Completing the square for a particle on the 4-sphere

(a) A particle on the unit 4-sphere has H = −∇² + V with V = −10 cos²θ − 10 cos⁴θ (ħ²/2m = 1), where θ is the angle from a pole. E₀ is its lowest energy. Bound E₀ from below by factorizing H, and from above by a trial state.
(b) As in (a), with V = −16 cos²θ − 10 cos⁴θ.

Bounds are rounded outwards (lower ones down, upper ones up). Gaps, and the percentages by which bounds miss, come from the rounded numbers as printed.

(a) The ground state has no node, so work among functions of θ alone. Here ∇²ψ = ψ″ + 3ψ′ cot θ, with weight sin³θ. With c = cos θ ∈ [−1, 1], V = −10c⁴ − 10c².

For real W(θ), integrating ‖ψ′ + Wψ‖² by parts gives H = A†A + U, with A = d/dθ + W and U = V + div W − W², where div W = W′ + 3W cot θ. As A†A ≥ 0, E₀ ≥ inf U, and a number lies under U if the difference can be written with no negative term.

With W = ac sin θ, U = (a² − 10)c⁴ + (−a² + 5a − 10)c² − a, and inf U is largest near a = 3.85. For W = 4c sin θ,
  div W = 20c² − 4 and W² = 16c² − 16c⁴
  U = 6c⁴ − 6c² − 4
  U + 11/2 = 6c⁴ − 6c² + 3/2 = 6(c² − 1/2)² ≥ 0
so E₀ ≥ −11/2 = −5.5.

With W = (bc³ + ac) sin θ, U = b²c⁸ + (2ab − b²)c⁶ + (a² − 2ab + 7b − 10)c⁴ + (−a² + 5a − 3b − 10)c² − a, and inf U is largest near a = 4.31 and b = −0.613. For W = (43c/10 − 3c³/5) sin θ,
  div W = −21c⁴/5 + 233c²/10 − 43/10 and W² = −9c⁸/25 + 138c⁶/25 − 473c⁴/20 + 1849c²/100
  U = 9c⁸/25 − 138c⁶/25 + 189c⁴/20 − 519c²/100 − 43/10
  U + 157/30 = (c² − 5/12)²[(1 − c²)(243/50 − 9c²/25) + 21/400] + (1/8)(c² − 19/25)² + 1323/160000 ≥ 0
so E₀ ≥ −157/30 > −5.234.

Upper bound. The mean energy of any trial state is at least E₀. Take ψ = 1 + 5c², so that ψ′ = −10c sin θ. Averaging over the normalized measure, ⟨cⁿ⁺²⟩/⟨cⁿ⟩ = (n + 1)/(n + 5) and odd moments vanish, so ⟨c²⟩ = 1/5, ⟨c⁴⟩ = 3/35, ⟨c⁶⟩ = 1/21 and ⟨c⁸⟩ = 1/33. Then
  norm = ⟨25c⁴ + 10c² + 1⟩ = 15/7 + 2 + 1 = 36/7
  kinetic = ⟨−100c⁴ + 100c²⟩ = −60/7 + 20 = 80/7
  potential = ⟨−250c⁸ − 350c⁶ − 110c⁴ − 10c²⟩ = −250/33 − 50/3 − 66/7 − 2 = −8240/231
and E₀ ≤ (80/7 − 8240/231)/(36/7) = −1400/297 < −4.713.

A more flexible state does better. Take ψ = 1 + 2c² + 4c⁴, so that ψ′ = (−16c³ − 4c) sin θ. With ⟨c¹⁰⟩ = 3/143 and ⟨c¹²⟩ = 1/65 as well,
  norm = ⟨16c⁸ + 16c⁶ + 12c⁴ + 4c² + 1⟩ = 16/33 + 16/21 + 36/35 + 4/5 + 1 = 1569/385
  kinetic = ⟨−256c⁸ + 128c⁶ + 112c⁴ + 16c²⟩ = −256/33 + 128/21 + 48/5 + 16/5 = 4288/385
  potential = ⟨−160c¹² − 320c¹⁰ − 280c⁸ − 160c⁶ − 50c⁴ − 10c²⟩ = −32/13 − 960/143 − 280/33 − 160/21 − 30/7 − 2 = −31596/1001
and E₀ ≤ (4288/385 − 31596/1001)/(1569/385) < −5.012.

So −5.234 ≤ E₀ ≤ −5.012, a gap of 1.5% of the zero-point energy (15.0). Numerically (uncertified) E₀ ≈ −5.0309. On the same scale the lower bounds −5.500 and −5.234 miss it by 3.1% and 1.4%, and the upper bounds −4.713 and −5.012 by 2.1% and 0.13%. In the numerical state, and for the last W, ⟨A†A⟩ makes up 3% of E₀ + 157/30 and ⟨U + 157/30⟩ the other 97%.

(b) With c = cos θ ∈ [−1, 1], V = −10c⁴ − 16c².

With W = ac sin θ, U = (a² − 10)c⁴ + (−a² + 5a − 16)c² − a, and inf U is largest near a = 4.61. For W = (9c/2) sin θ,
  div W = 45c²/2 − 9/2 and W² = 81c²/4 − 81c⁴/4
  U = 41c⁴/4 − 55c²/4 − 9/2
  U + 73/8 = 41c⁴/4 − 55c²/4 + 37/8 = (41/4)(c² − 55/82)² + 9/656 ≥ 0
so E₀ ≥ −73/8 > −9.13.

With W = (bc³ + ac) sin θ, U = b²c⁸ + (2ab − b²)c⁶ + (a² − 2ab + 7b − 10)c⁴ + (−a² + 5a − 3b − 16)c² − a, and inf U is largest near a = 5.58 and b = −1.23. For W = (28c/5 − 6c³/5) sin θ,
  div W = −42c⁴/5 + 158c²/5 − 28/5 and W² = −36c⁸/25 + 372c⁶/25 − 224c⁴/5 + 784c²/25
  U = 36c⁸/25 − 372c⁶/25 + 132c⁴/5 − 394c²/25 − 28/5
  U + 26/3 = (c² − 1/2)²(1 − c²)(12 − 36c²/25) + (3/5)(c² − 1/3)² ≥ 0
so E₀ ≥ −26/3 > −8.67.

Upper bound. Take ψ = 1 + 10c², so that ψ′ = −20c sin θ. Averaging over the normalized measure, ⟨cⁿ⁺²⟩/⟨cⁿ⟩ = (n + 1)/(n + 5) and odd moments vanish, so ⟨c²⟩ = 1/5, ⟨c⁴⟩ = 3/35, ⟨c⁶⟩ = 1/21 and ⟨c⁸⟩ = 1/33. Then
  norm = ⟨100c⁴ + 20c² + 1⟩ = 60/7 + 4 + 1 = 95/7
  kinetic = ⟨−400c⁴ + 400c²⟩ = −240/7 + 80 = 320/7
  potential = ⟨−1000c⁸ − 1800c⁶ − 330c⁴ − 16c²⟩ = −1000/33 − 600/7 − 198/7 − 16/5 = −24338/165
and E₀ ≤ (320/7 − 24338/165)/(95/7) < −7.50.

A more flexible state does better. Take ψ = 1 + 2c² + 10c⁴, so that ψ′ = (−40c³ − 4c) sin θ. With ⟨c¹⁰⟩ = 3/143 and ⟨c¹²⟩ = 1/65 as well,
  norm = ⟨100c⁸ + 40c⁶ + 24c⁴ + 4c² + 1⟩ = 100/33 + 40/21 + 72/35 + 4/5 + 1 = 677/77
  kinetic = ⟨−1600c⁸ + 1280c⁶ + 304c⁴ + 16c²⟩ = −1600/33 + 1280/21 + 912/35 + 16/5 = 16064/385
  potential = ⟨−1000c¹² − 2000c¹⁰ − 880c⁸ − 424c⁶ − 74c⁴ − 16c²⟩ = −200/13 − 6000/143 − 80/3 − 424/21 − 222/35 − 16/5 = −81326/715
and E₀ ≤ (16064/385 − 81326/715)/(677/77) = −72090/8801 < −8.19.

So −8.67 ≤ E₀ ≤ −8.19, a gap of 2.7% of the zero-point energy (17.8). Numerically (uncertified) E₀ ≈ −8.236. On the same scale the lower bounds −9.13 and −8.67 miss it by 5.0% and 2.4%, and the upper bounds −7.50 and −8.19 by 4.1% and 0.26%. In the numerical state, and for the last W, ⟨A†A⟩ makes up 8% of E₀ + 26/3 and ⟨U + 26/3⟩ the other 92%.